Which empty orbitals to use in a restricted T2′ condition

Example 1: methylmagnesium chloride with its C–H6 bond stretched to 1.90 Å, in 6-31G

Methylmagnesium chloride (CH₃ClMg, SMILES C[Mg]Cl), with its C–H6 bond stretched from 1.08 to 1.90 Å. Its nuclei are fixed at these points, in Å:
C −0.363 2.28 0
Mg 0.579 0.409 0
Cl −0.213 −1.589 0
H4 −0.994 2.335 −0.884
H5 −0.994 2.335 0.884
H6 0.835 3.755 0
We keep 16 electrons in 30 localized RHF/6-31G orbitals, and freeze 22 core electrons. Filled in Hartree–Fock: 1 = σ(C–Mg), 2 = σ(C–H4), 3 = σ(C–H5), 4 = σ(C–H6), 5 = σ(Mg–Cl), 6 = sp(Cl), 7 = p(Cl), 8 = pz(Cl). Empty: 9 = σ*(C–Mg), 10 = σ*(C–H4), 11 = σ*(C–H5), 12 = σ*(C–H6), 13 = p(Mg), 14 = pz(Mg), 15 = σ*(Mg–Cl). Outer (empty, and beyond the valence shells): 16–19 = s, px, py, pz on C; 20–23 = s, px, py, pz on Mg; 24–27 = s, px, py, pz on Cl; 28 = s on H4; 29 = s on H5; 30 = s on H6.

H is the Hamiltonian in these orbitals, defined by its integrals rounded to doubles, and E₀ is its lowest singlet energy, in this finite basis and not the continuum. Energies are in millihartree, measured from the Hartree–Fock energy, rounded to −698.58757 hartree. Hartree–Fock means the solution that our iterations reach, which need not be the lowest. Bounds are proved, rounding errors included, and other numbers are only computed. The bounds are rounded outwards, and the windows between them come from the printed numbers. A solve can stop short of its optimum, usually by under 0.1 millihartree, so two solves of the same program can differ slightly.

A lower bound L comes from a semidefinite program that writes H − L as a sum of squares, plus terms that vanish at this electron number and spin. The P, Q and G conditions supply the squares O†O in which O is a sum of terms a_p a_q (P), of terms a†_p a†_q (Q), or of terms a†_p a_q and a constant (G). The T2′ condition supplies (C + u)†(C + u) + (C + v)(C + v)†, whose three-body parts cancel. Here C is a sum of cubic terms a†_p a_q a_r, and u and v are sums of single annihilators. We use the doublet part of T2′, in which C has spin ½ and is a sum of terms E_pq a_r, where E_pq = a†_p↑ a_q↑ + a†_p↓ a_q↓. The dual program minimizes the energy over one- and two-electron density matrices that give the vanishing terms a zero mean and no allowed square a negative one. No real state need have these relaxed density matrices. A square's mean is a quadratic form in its coefficients, so each condition says that this form's matrix has no negative eigenvalue. To write it, we normal-order the terms with respect to Hartree–Fock, and count distinct products of spin-orbital operators as orthonormal.

An upper bound comes from a trial state, for which we try two or more choices of orbitals and starting point, suggested by a rough solve with T2′, and keep the most promising. Apart from the bound, we compute the state's second-order perturbation correction, from a random sample of its terms if there are too many to sum.

A selected-CI trial state of about 2 million determinants in natural orbitals gives E₀ ≤ −205.7, and second-order perturbation theory would lower its energy by 0.95. P, Q and G give E₀ ≥ −251.9, so the window between the bounds is 46.2 wide.

The whole T2′ matrix has rows for 30³ = 27000 index triples pqr. To keep it small, we allow only the triples with all three indices among the 8 occupied orbitals and k of the 22 empty ones, with any u and v. Rotating the empty orbitals among themselves changes neither E₀ nor the bound from P, Q and G, but it does change this restricted bound. So we compare several ways to choose and order them. For each we list the first few by their main components, with their Fock energies and their occupations in the trial state, which has 0.357 electrons in all the empty orbitals. Then for each k we give the share of those electrons that the k orbitals hold, from their unrounded occupations, and the lowest and fifth-lowest eigenvalues of the restricted matrix at the relaxed density matrices of P, Q and G. These are in thousandths. A negative eigenvalue is a violation, and any above −0.05 is shown as 0.

Canonical orbitals diagonalize the spin-averaged Fock matrix, lowest first.
number | main components | Fock energy | occupation
1 | 0.76 p(Mg) − 0.48 σ*(C–Mg) + 0.32 σ*(Mg–Cl) | −1 | 0.031
2 | 0.93 pz(Mg) + 0.34 outer pz(Mg) | 56 | 0.007
3 | 0.59 σ*(C–H6) + 0.48 p(Mg) + 0.40 σ*(C–Mg) | 77 | 0.077
4 | 0.72 σ*(Mg–Cl) − 0.50 outer py(Mg) + 0.26 σ*(C–H6) | 123 | 0.013
5 | 0.65 σ*(C–H6) − 0.49 outer px(Mg) − 0.41 σ*(C–Mg) | 147 | 0.070
6 | 0.81 outer s(Mg) + 0.45 outer px(Mg) | 207 | 0.012
Restricted to the first k of these:
k | triples | share of the electrons | lowest eigenvalue | fifth | E₀ ≥ | gain
4 | 1728 | 36% | −5.2 | −2.4 | −251.5 | 0.4
6 | 2744 | 59% | −10.3 | −5.9 | −250.6 | 1.3
10 | 5832 | 72% | −17.2 | −11.9 | −244.7 | 7.2
14 | 10648 | 84% | −20.8 | −14.6 | −237.1 | 14.8
20 | 21952 | 97% | −31.8 | −21.3 | −218.6 | 33.3

Exchange orbitals diagonalize the exchange operator of the occupied orbitals that aren't frozen, largest first.
number | main components | Fock energy | occupation
1 | 0.96 σ*(C–H6) | 312 | 0.151
2 | 0.68 σ*(C–H4) − 0.68 σ*(C–H5) | 878 | 0.022
3 | 0.65 σ*(C–H5) + 0.65 σ*(C–H4) | 917 | 0.024
4 | 0.76 σ*(C–Mg) − 0.33 σ*(Mg–Cl) + 0.26 outer py(C) | 530 | 0.040
5 | 0.63 σ*(Mg–Cl) + 0.41 outer px(Cl) + 0.31 σ*(C–Mg) | 680 | 0.015
6 | 0.85 outer pz(Cl) + 0.48 pz(Mg) | 620 | 0.015
Restricted to the first k of these:
k | triples | share of the electrons | lowest eigenvalue | fifth | E₀ ≥ | gain
4 | 1728 | 66% | −17.5 | −10.7 | −245.5 | 6.4
6 | 2744 | 75% | −19.1 | −11.6 | −243.5 | 8.4
10 | 5832 | 86% | −22.1 | −13.9 | −231.1 | 20.8
14 | 10648 | 93% | −27.2 | −17.7 | −221.6 | 30.3
20 | 21952 | 99% | −35.9 | −25.4 | −209.7 | 42.2

Bare-core orbitals diagonalize the one-electron Hamiltonian in the field of just the nuclei and any frozen core, lowest first.
number | main components | Fock energy | occupation
1 | 0.74 σ*(C–H6) − 0.38 outer py(C) − 0.31 σ*(C–Mg) | 512 | 0.084
2 | 0.65 σ*(C–Mg) − 0.41 σ*(Mg–Cl) + 0.36 σ*(C–H6) | 426 | 0.055
3 | 0.65 σ*(C–H5) − 0.65 σ*(C–H4) − 0.35 outer pz(C) | 764 | 0.024
4 | 0.61 σ*(C–H5) + 0.61 σ*(C–H4) | 690 | 0.035
5 | 0.59 σ*(Mg–Cl) + 0.47 σ*(C–Mg) + 0.29 outer py(Mg) | 659 | 0.020
6 | 0.69 outer pz(Cl) + 0.68 pz(Mg) | 456 | 0.015
Restricted to the first k of these:
k | triples | share of the electrons | lowest eigenvalue | fifth | E₀ ≥ | gain
4 | 1728 | 55% | −15.3 | −7.8 | −246.8 | 5.1
6 | 2744 | 65% | −19.8 | −10.9 | −242.0 | 9.9
10 | 5832 | 81% | −24.8 | −15.8 | −229.8 | 22.1
14 | 10648 | 89% | −30.1 | −19.3 | −219.3 | 32.6
20 | 21952 | 99% | −35.7 | −25.5 | −209.8 | 42.1

MP2 natural orbitals diagonalize the density matrix of MP2's double excitations, most occupied first.
number | main components | Fock energy | occupation
1 | σ*(C–H6) | 183 | 0.163
2 | 0.84 σ*(C–Mg) | 373 | 0.049
3 | 0.64 σ*(C–H4) − 0.64 σ*(C–H5) + 0.31 outer pz(C) | 623 | 0.024
4 | 0.64 σ*(C–H5) + 0.64 σ*(C–H4) | 629 | 0.022
5 | 0.68 outer px(Cl) + 0.50 p(Mg) + 0.39 σ*(Mg–Cl) | 515 | 0.017
6 | 0.78 outer pz(Cl) + 0.60 pz(Mg) | 521 | 0.016
Restricted to the first k of these:
k | triples | share of the electrons | lowest eigenvalue | fifth | E₀ ≥ | gain
4 | 1728 | 72% | −20.8 | −13.6 | −244.8 | 7.1
6 | 2744 | 81% | −21.7 | −14.0 | −243.1 | 8.8
10 | 5832 | 93% | −28.0 | −19.4 | −228.6 | 23.3
14 | 10648 | 97% | −32.7 | −23.4 | −218.7 | 33.2
20 | 21952 | 100% | −36.3 | −26.0 | −209.2 | 42.7

The trial state's natural orbitals diagonalize its density matrix, most occupied first.
number | main components | Fock energy | occupation
1 | 0.99 σ*(C–H6) | 162 | 0.164
2 | 0.86 σ*(C–Mg) − 0.40 p(Mg) | 211 | 0.052
3 | 0.69 σ*(C–H5) − 0.69 σ*(C–H4) | 624 | 0.025
4 | 0.70 σ*(C–H4) + 0.70 σ*(C–H5) | 641 | 0.023
5 | 0.61 p(Mg) + 0.61 outer px(Cl) + 0.35 σ*(C–Mg) | 473 | 0.017
6 | 0.71 pz(Mg) + 0.70 outer pz(Cl) | 449 | 0.016
Restricted to the first k of these:
k | triples | share of the electrons | lowest eigenvalue | fifth | E₀ ≥ | gain
4 | 1728 | 74% | −21.9 | −14.5 | −243.8 | 8.1
6 | 2744 | 83% | −23.6 | −16.1 | −241.8 | 10.1
10 | 5832 | 94% | −29.7 | −21.0 | −229.6 | 22.3
14 | 10648 | 98% | −33.6 | −24.2 | −219.1 | 32.8
20 | 21952 | 100% | −36.4 | −26.1 | −209.3 | 42.6

All triples give E₀ ≥ −208.3, a window of 2.6, which is a gain of 43.6. As shares of that gain:
k | share of the triples | best orbitals | worst
4 | 6.4% | the trial state's natural, 19% | canonical, 0.9%
6 | 10% | the trial state's natural, 23% | canonical, 3.0%
10 | 22% | MP2 natural, 53% | canonical, 17%
14 | 39% | MP2 natural, 76% | canonical, 34%
20 | 81% | MP2 natural, 98% | canonical, 76%

Example 2: aminocarbene with its C–N bond stretched to 1.50 Å, in 6-31G

The definitions and methods carry over from above, with every symbol now referring to this example.

Aminocarbene (CH₃N, SMILES [CH]N), with its C–N bond stretched from 1.30 to 1.50 Å. Its nuclei are fixed at these points, in Å:
C 0.208 −0.867 0
N −0.042 0.612 0
H3 −0.758 −1.411 0
H4 −0.949 1.092 0
H5 0.754 1.239 0
We keep 12 electrons in 22 localized RHF/6-31G orbitals, and freeze 4 core electrons. Filled in Hartree–Fock: 1 = sp(C), 2 = σ(C–N), 3 = πz(C–N), 4 = σ(C–H3), 5 = σ(N–H4), 6 = σ(N–H5). Empty: 7 = σ*(C–N), 8 = πz*(C–N), 9 = σ*(C–H3), 10 = σ*(N–H4), 11 = σ*(N–H5). Outer (empty, and beyond the valence shells): 12–15 = s, px, py, pz on C; 16–19 = s, px, py, pz on N; 20 = s on H3; 21 = s on H4; 22 = s on H5.

Energies are in millihartree, measured from the Hartree–Fock energy, rounded to −93.91072 hartree.

A selected-CI trial state of about 1.9 million determinants in localized orbitals gives E₀ ≤ −222.0, and second-order perturbation theory would lower its energy by 0.30. P, Q and G give E₀ ≥ −286.5, so the window between the bounds is 64.5 wide.

The whole T2′ matrix has rows for 22³ = 10648 index triples pqr. To keep it small, we allow only the triples with at least two indices among the 6 occupied orbitals and k of the 16 empty ones, with any u and v. Rotating the empty orbitals among themselves changes neither E₀ nor the bound from P, Q and G, but it does change this restricted bound. So we compare several ways to choose and order them. For each we list the first few by their main components, with their Fock energies and their occupations in the trial state, which has 0.260 electrons in all the empty orbitals.

Canonical orbitals diagonalize the spin-averaged Fock matrix, lowest first.
number | main components | Fock energy | occupation
1 | 0.97 πz*(C–N) | 130 | 0.084
2 | 0.63 σ*(N–H4) + 0.49 σ*(N–H5) − 0.37 outer s(H4) | 214 | 0.018
3 | 0.57 σ*(C–H3) − 0.49 σ*(N–H5) − 0.38 outer s(H3) | 273 | 0.017
4 | 0.51 σ*(C–H3) + 0.39 σ*(N–H5) − 0.39 outer s(H3) | 314 | 0.016
5 | 0.78 σ*(C–N) + 0.42 outer py(C) | 423 | 0.027
6 | 0.68 outer px(C) − 0.58 outer py(C) + 0.27 σ*(C–N) | 805 | 0.013
Restricted to the first k of these:
k | triples | share of the electrons | lowest eigenvalue | fifth | E₀ ≥ | gain
2 | 3200 | 39% | −26.2 | −18.4 | −247.4 | 39.1
3 | 3888 | 46% | −27.3 | −19.0 | −243.9 | 42.6
5 | 5324 | 62% | −28.5 | −22.6 | −235.6 | 50.9
7 | 6760 | 71% | −31.5 | −25.0 | −231.7 | 54.8
9 | 8100 | 77% | −33.1 | −25.8 | −229.2 | 57.3

Localized orbitals are those listed above, valence before outer, and then by falling occupation in the trial state.
number | main components | Fock energy | occupation
1 | πz*(C–N) | 173 | 0.090
2 | σ*(C–N) | 536 | 0.041
3 | σ*(N–H4) | 575 | 0.027
4 | σ*(C–H3) | 598 | 0.026
5 | σ*(N–H5) | 588 | 0.023
6 | outer pz(N) | 963 | 0.013
Restricted to the first k of these:
k | triples | share of the electrons | lowest eigenvalue | fifth | E₀ ≥ | gain
2 | 3200 | 50% | −26.5 | −19.9 | −244.7 | 41.8
3 | 3888 | 61% | −27.9 | −23.3 | −240.1 | 46.4
5 | 5324 | 79% | −30.6 | −26.3 | −233.1 | 53.4
7 | 6760 | 88% | −32.4 | −26.9 | −229.6 | 56.9
9 | 8100 | 92% | −33.7 | −27.1 | −227.9 | 58.6

Bare-core orbitals diagonalize the one-electron Hamiltonian in the field of just the nuclei and any frozen core, lowest first.
number | main components | Fock energy | occupation
1 | 0.96 σ*(C–N) | 694 | 0.039
2 | 0.92 πz*(C–N) + 0.31 outer pz(N) | 400 | 0.081
3 | 0.67 σ*(N–H4) − 0.63 σ*(N–H5) + 0.38 outer px(N) | 883 | 0.025
4 | 0.67 σ*(N–H5) + 0.63 σ*(N–H4) − 0.26 outer s(N) | 794 | 0.025
5 | 0.89 outer pz(N) + 0.42 outer pz(C) | 891 | 0.013
6 | 0.86 σ*(C–H3) + 0.40 outer px(C) | 748 | 0.023
Restricted to the first k of these:
k | triples | share of the electrons | lowest eigenvalue | fifth | E₀ ≥ | gain
2 | 3200 | 46% | −25.9 | −19.4 | −245.0 | 41.5
3 | 3888 | 56% | −26.9 | −22.5 | −240.4 | 46.1
5 | 5324 | 70% | −30.2 | −25.0 | −234.7 | 51.8
7 | 6760 | 82% | −31.8 | −26.8 | −230.2 | 56.3
9 | 8100 | 87% | −32.8 | −27.2 | −227.4 | 59.1

The trial state's natural orbitals diagonalize its density matrix, most occupied first.
number | main components | Fock energy | occupation
1 | 0.99 πz*(C–N) | 193 | 0.091
2 | 0.97 σ*(C–N) | 537 | 0.042
3 | 0.70 σ*(N–H4) − 0.60 σ*(C–H3) | 666 | 0.028
4 | 0.76 σ*(C–H3) + 0.59 σ*(N–H4) | 596 | 0.027
5 | 0.94 σ*(N–H5) | 698 | 0.024
6 | 0.68 outer px(C) + 0.55 outer s(C) + 0.27 outer px(N) | 870 | 0.013
Restricted to the first k of these:
k | triples | share of the electrons | lowest eigenvalue | fifth | E₀ ≥ | gain
2 | 3200 | 51% | −26.8 | −19.9 | −244.5 | 42.0
3 | 3888 | 62% | −28.2 | −22.7 | −240.1 | 46.4
5 | 5324 | 81% | −30.8 | −26.4 | −232.9 | 53.6
7 | 6760 | 91% | −33.1 | −27.0 | −229.2 | 57.3
9 | 8100 | 95% | −34.1 | −27.3 | −226.8 | 59.7

Excess orbitals diagonalize the relaxed density matrix of P, Q and G minus the trial state's, largest first.
number | main components | Fock energy | occupation
1 | πz*(C–N) | 156 | 0.089
2 | 0.76 σ*(N–H4) − 0.53 σ*(C–N) + 0.25 σ*(N–H5) | 364 | 0.032
3 | 0.71 σ*(C–H3) − 0.53 σ*(N–H5) + 0.39 σ*(C–N) | 472 | 0.025
4 | 0.71 σ*(C–N) + 0.62 σ*(N–H5) + 0.29 σ*(N–H4) | 527 | 0.029
5 | 0.63 σ*(C–H3) − 0.52 σ*(N–H4) + 0.49 σ*(N–H5) | 518 | 0.025
6 | 0.51 outer s(C) + 0.43 outer py(C) + 0.41 outer s(N) | 947 | 0.006
Restricted to the first k of these:
k | triples | share of the electrons | lowest eigenvalue | fifth | E₀ ≥ | gain
2 | 3200 | 47% | −26.9 | −19.3 | −245.8 | 40.7
3 | 3888 | 56% | −28.3 | −21.7 | −240.9 | 45.6
5 | 5324 | 77% | −30.7 | −26.0 | −233.2 | 53.3
7 | 6760 | 85% | −32.6 | −27.0 | −229.5 | 57.0
9 | 8100 | 90% | −33.1 | −27.2 | −227.0 | 59.5

All triples give E₀ ≥ −224.5, a window of 2.5, which is a gain of 62.0. As shares of that gain:
k | share of the triples | best orbitals | worst
2 | 30% | the trial state's natural, 68% | canonical, 63%
3 | 37% | localized and the trial state's natural, 75% | canonical, 69%
5 | 50% | the trial state's natural, 86% | canonical, 82%
7 | 63% | the trial state's natural, 92% | canonical, 88%
9 | 76% | the trial state's natural, 96% | canonical, 92%

Example 3: diazirine with its N2–N3 bond stretched to 1.40 Å, in 6-31G

The definitions and methods carry over from above, with every symbol now referring to this example.

Diazirine (CH₂N₂, SMILES C1N=N1, with its heavy atoms numbered from the left), with its N2–N3 bond stretched from 1.22 to 1.40 Å. Its nuclei are fixed at these points, in Å:
C 0 0 0.747
N2 0 0.699 −0.51
N3 0 −0.699 −0.51
H4 0.916 0 1.333
H5 −0.916 0 1.333
We keep 16 electrons in 28 localized RHF/6-31G orbitals, and freeze 6 core electrons. Filled in Hartree–Fock: 1 = σ(C–N2), 2 = σ(C–N3), 3 = σ(C–H4), 4 = σ(C–H5), 5 = sp(N2), 6 = σ(N2–N3), 7 = πx(N2–N3), 8 = sp(N3). Empty: 9 = σ*(C–N2), 10 = σ*(C–N3), 11 = σ*(C–H4), 12 = σ*(C–H5), 13 = σ*(N2–N3), 14 = πx*(N2–N3). Outer (empty, and beyond the valence shells): 15–18 = s, px, py, pz on C; 19–22 = s, px, py, pz on N2; 23–26 = s, px, py, pz on N3; 27 = s on H4; 28 = s on H5.

Energies are in millihartree, measured from the Hartree–Fock energy, rounded to −147.67863 hartree.

A selected-CI trial state of about 2 million determinants in localized orbitals gives E₀ ≤ −375.0, and second-order perturbation theory would lower its energy by 3.0. P, Q and G give E₀ ≥ −491.1, so the window between the bounds is 116.1 wide.

The whole T2′ matrix has rows for 28³ = 21952 index triples pqr. To keep it small, we allow only the triples with at least two indices among the 8 occupied orbitals and k of the 20 empty ones, with any u and v. Rotating the empty orbitals among themselves changes neither E₀ nor the bound from P, Q and G, but it does change this restricted bound. So we compare several ways to choose and order them. For each we list the first few by their main components, with their Fock energies and their occupations in the trial state, which has 0.415 electrons in all the empty orbitals.

Canonical orbitals diagonalize the spin-averaged Fock matrix, lowest first.
number | main components | Fock energy | occupation
1 | 0.98 πx*(N2–N3) | 46 | 0.150
2 | 0.57 σ*(C–H5) + 0.57 σ*(C–H4) − 0.38 outer s(H5) | 245 | 0.014
3 | 0.64 σ*(C–N3) − 0.64 σ*(C–N2) − 0.37 outer py(C) | 248 | 0.046
4 | 0.54 σ*(C–H4) − 0.54 σ*(C–H5) − 0.43 outer s(H4) | 299 | 0.014
5 | 0.90 σ*(N2–N3) − 0.26 outer py(N3) − 0.26 outer py(N2) | 340 | 0.043
6 | 0.59 outer pz(C) − 0.53 σ*(C–N3) − 0.53 σ*(C–N2) | 355 | 0.017
Restricted to the first k of these:
k | triples | share of the electrons | lowest eigenvalue | fifth | E₀ ≥ | gain
2 | 6400 | 40% | −41.2 | −28.3 | −423.6 | 67.5
4 | 8640 | 54% | −43.1 | −29.5 | −411.7 | 79.4
6 | 10976 | 69% | −44.7 | −34.8 | −398.8 | 92.3
9 | 14450 | 77% | −45.5 | −35.7 | −392.5 | 98.6
11 | 16606 | 83% | −45.8 | −36.2 | −388.2 | 102.9

MP2 natural orbitals diagonalize the density matrix of MP2's double excitations, most occupied first.
number | main components | Fock energy | occupation
1 | πx*(N2–N3) | 112 | 0.158
2 | 0.88 σ*(N2–N3) + 0.33 σ*(C–N2) − 0.33 σ*(C–N3) | 427 | 0.066
3 | 0.61 σ*(C–N2) − 0.61 σ*(C–N3) − 0.44 σ*(N2–N3) | 495 | 0.046
4 | 0.67 σ*(C–N3) + 0.67 σ*(C–N2) | 661 | 0.033
5 | 0.69 σ*(C–H5) − 0.69 σ*(C–H4) | 611 | 0.023
6 | 0.52 σ*(C–H4) + 0.52 σ*(C–H5) − 0.33 outer s(N3) | 734 | 0.018
Restricted to the first k of these:
k | triples | share of the electrons | lowest eigenvalue | fifth | E₀ ≥ | gain
2 | 6400 | 54% | −41.8 | −29.0 | −417.3 | 73.8
4 | 8640 | 73% | −44.0 | −34.6 | −402.1 | 89.0
6 | 10976 | 83% | −45.1 | −35.6 | −394.8 | 96.3
9 | 14450 | 92% | −45.9 | −37.0 | −388.3 | 102.8
11 | 16606 | 95% | −46.0 | −38.1 | −386.0 | 105.1

The trial state's natural orbitals diagonalize its density matrix, most occupied first.
number | main components | Fock energy | occupation
1 | πx*(N2–N3) | 96 | 0.159
2 | 0.71 σ*(N2–N3) + 0.50 σ*(C–N2) − 0.50 σ*(C–N3) | 381 | 0.068
3 | 0.69 σ*(N2–N3) − 0.49 σ*(C–N2) + 0.49 σ*(C–N3) | 512 | 0.044
4 | 0.68 σ*(C–N3) + 0.68 σ*(C–N2) | 607 | 0.034
5 | 0.70 σ*(C–H4) − 0.70 σ*(C–H5) | 630 | 0.023
6 | 0.69 σ*(C–H5) + 0.69 σ*(C–H4) | 632 | 0.021
Restricted to the first k of these:
k | triples | share of the electrons | lowest eigenvalue | fifth | E₀ ≥ | gain
2 | 6400 | 55% | −42.0 | −29.0 | −417.2 | 73.9
4 | 8640 | 74% | −44.1 | −34.6 | −401.7 | 89.4
6 | 10976 | 84% | −45.5 | −35.9 | −395.4 | 95.7
9 | 14450 | 92% | −45.9 | −37.2 | −388.3 | 102.8
11 | 16606 | 95% | −46.1 | −38.2 | −386.1 | 105.0

Excess orbitals diagonalize the relaxed density matrix of P, Q and G minus the trial state's, largest first.
number | main components | Fock energy | occupation
1 | πx*(N2–N3) | 62 | 0.157
2 | 0.67 σ*(C–N3) − 0.67 σ*(C–N2) − 0.30 σ*(N2–N3) | 312 | 0.062
3 | 0.93 σ*(N2–N3) | 399 | 0.044
4 | 0.62 σ*(C–N3) + 0.62 σ*(C–N2) + 0.28 σ*(C–H5) | 479 | 0.029
5 | 0.63 σ*(C–H5) + 0.63 σ*(C–H4) | 465 | 0.019
6 | 0.69 σ*(C–H4) − 0.69 σ*(C–H5) | 483 | 0.021
Restricted to the first k of these:
k | triples | share of the electrons | lowest eigenvalue | fifth | E₀ ≥ | gain
2 | 6400 | 53% | −41.9 | −28.8 | −417.4 | 73.7
4 | 8640 | 70% | −44.1 | −34.5 | −401.5 | 89.6
6 | 10976 | 80% | −45.4 | −35.7 | −395.1 | 96.0
9 | 14450 | 88% | −45.9 | −37.5 | −388.4 | 102.7
11 | 16606 | 92% | −46.1 | −38.3 | −386.0 | 105.1

All triples give E₀ ≥ −383.0, a window of 8.0, which is a gain of 108.1. As shares of that gain:
k | share of the triples | best orbitals | worst
2 | 29% | the trial state's natural, 68% | canonical, 62%
4 | 39% | excess, 83% | canonical, 73%
6 | 50% | MP2 natural, 89% | canonical, 85%
9 | 66% | MP2 natural and the trial state's natural, 95% | canonical, 91%
11 | 76% | MP2 natural and excess, 97% | canonical, 95%